Bounds on the spread of a π₆ hole in phenoxazine

Phenoxazine, C₁₂H₉NO, has the SMILES c1ccc2c(c1)Nc1ccccc1O2, whose order numbers its heavy atoms. It is held planar, with these (y, z) in Å and their images under y → −y: C1 (−3.64, −0.56), C2 (−3.61, 0.83), C3 (−2.37, 1.49), C4 (−1.19, 0.76), C5 (−1.21, −0.64), C6 (−2.45, −1.30), N7 (0, −1.33), O14 (0, 1.47). Hydrogens lie on the outer bisectors, with C–H = 1.09 Å and N–H = 1.01 Å. Ĥ is the Coulomb Hamiltonian of 8 of its 16 valence π electrons (88 electrons in all are frozen) in 8 orbitals: π₅² π₆² π₇² π₈² of Hartree–Fock (RHF) in 6-31G, and the lowest 4 of the 6 virtual π combinations closest to the STO-3G space. Its rounded integrals define a finite-basis problem, not the continuum one. Energies are in eV, with totals counted from E(RHF) = −588.742 Eh. The Fock levels are π₅ −9.53, π₆ −9.45 (16% each on C11 and C2), π₇ −8.65 (16% each on C12 and C3), π₈ −7.04 (23% on N7), π₉ 5.57 (17% each on C5 and C8), π₁₀ 5.94 (16% each on C12 and C3), π₁₁ 6.33 and π₁₂ 7.20 (15% each on C11 and C2). Percentages are uncertified weights of orbitals on atoms and, below, of vectors in excitations i → a of the RHF determinant (only the largest are listed).

ψ is the lowest of 900 ¹A₁ states (in C₂v). An electron is suddenly removed from π₆. Bound the probability F(t) that the ion is left less than t above ψ, from k Lanczos steps on the normalized hole state. Their diagonal and off-diagonal elements a_k and b_k are fixed by its first 2k energy moments (ψ comes from an untimed, verified diagonalization). Bounds are rounded outwards. Widths are taken from the printed bounds; other table entries, intermediate steps and diagnostics use unrounded values.

The π₆ spin orbital has occupation 0.9784, and its hole spreads over 1176 ²A₂ states with mean a₁ = 9.868, against Koopmans' 9.45. The variance, b₁² = 1.048², is 22% π₇ π₈ → π₉, 19% π₇ π₈ → π₁₀ and 8.3% π₈² → π₁₀. By Cantelli, F(6) ≤ 1.048²/(1.048² + 3.868²) ≈ 0.069 and F(18) ≥ 8.132²/(1.048² + 8.132²) ≈ 0.983.

With a₂ = 19.410 and b₂ = 5.495, the orthonormal polynomials at t = 12 are p₁ = 2.132/1.048 = 2.0344 and p₂ = (−7.410×2.0344 − 1.048)/5.495 = −2.9341. So a line at 12 can hold at most 1/(1 + 2.0344² + 2.9341²) ≈ 0.073. It does so when the Lanczos matrix is extended to 3×3 with the diagonal element 12 − 5.495×2.0344/(−2.9341) ≈ 15.8, which gives the rounded weights 0.9234 at 9.6, 0.0727 at 12 and 0.0039 at 23.4. By the Chebyshev–Markov–Stieltjes inequalities, its weight below t, without and with that line, encloses the true one: F(12) is in [0.923, 0.997]. No gap is needed.

The chain goes on with (a, b) = (26.0, 6.7), (28.2, 10.5), …, and 32 steps take 23 ms. The table bounds F(t), and its last row the most that any cell of a fine partition of the energy axis can hold:
t | k = 1 | k = 2 | k = 4 | k = 8 | k = 16 | k = 32
6 | [0, 0.069] | [0, 0.011] | [0, 0.001] | [0, 0.001] | [0, 0.001] | [0, 0.001]
8 | [0, 0.240] | [0, 0.061] | [0, 0.004] | [0, 0.001] | [0, 0.001] | [0, 0.001]
9 | [0, 0.594] | [0, 0.280] | [0, 0.034] | [0, 0.003] | [0, 0.001] | [0, 0.001]
10 | [0.015, 1] | [0.147, 0.995] | [0.697, 0.983] | [0.941, 0.977] | [0.954, 0.976] | [0.975, 0.976]
11 | [0.538, 1] | [0.815, 0.996] | [0.953, 0.984] | [0.972, 0.978] | [0.975, 0.977] | [0.975, 0.976]
12 | [0.805, 1] | [0.923, 0.997] | [0.968, 0.986] | [0.974, 0.980] | [0.975, 0.977] | [0.975, 0.976]
14 | [0.939, 1] | [0.967, 0.998] | [0.975, 0.993] | [0.975, 0.991] | [0.977, 0.988] | [0.983, 0.984]
18 | [0.983, 1] | [0.984, 1] | [0.989, 1] | [0.991, 0.999] | [0.994, 0.998] | [0.995, 0.997]
any one line | ≤ 1 | ≤ 1.00 | ≤ 0.99 | ≤ 0.98 | ≤ 0.98 | ≤ 0.88

Diagonalization (uncertified) finds the main lines 0.88 at 9.71 (82% π₆ hole), 0.098 at 9.83 (83% π₅ hole), 0.0074 at 13.41 (57% π₈² → π₉) and 0.0049 at 15.18 (39% π₇ π₈ → π₉). By k = 32, at least 12% of the π₆ hole is provably outside its strongest line.

For each hole, the same bounds on F at a window's two ends bound the weight in it:
hole | occupation | a₁ | b₁ | k | heaviest Ritz line | window | weight in it
π₅ | 0.978 | 9.97 | 1.09 | 32 | 0.886 at 9.83 | 8 to 12 | [0.979, 0.980]
π₆ | 0.978 | 9.87 | 1.05 | 32 | 0.878 at 9.71 | 8 to 12 | [0.975, 0.976]
π₇ | 0.976 | 9.10 | 1.44 | 32 | 0.976 at 8.89 | 7 to 11 | [0.976, 0.977]
π₈ | 0.978 | 7.43 | 1.87 | 32 | 0.975 at 7.14 | 5 to 9 | [0.974, 0.975]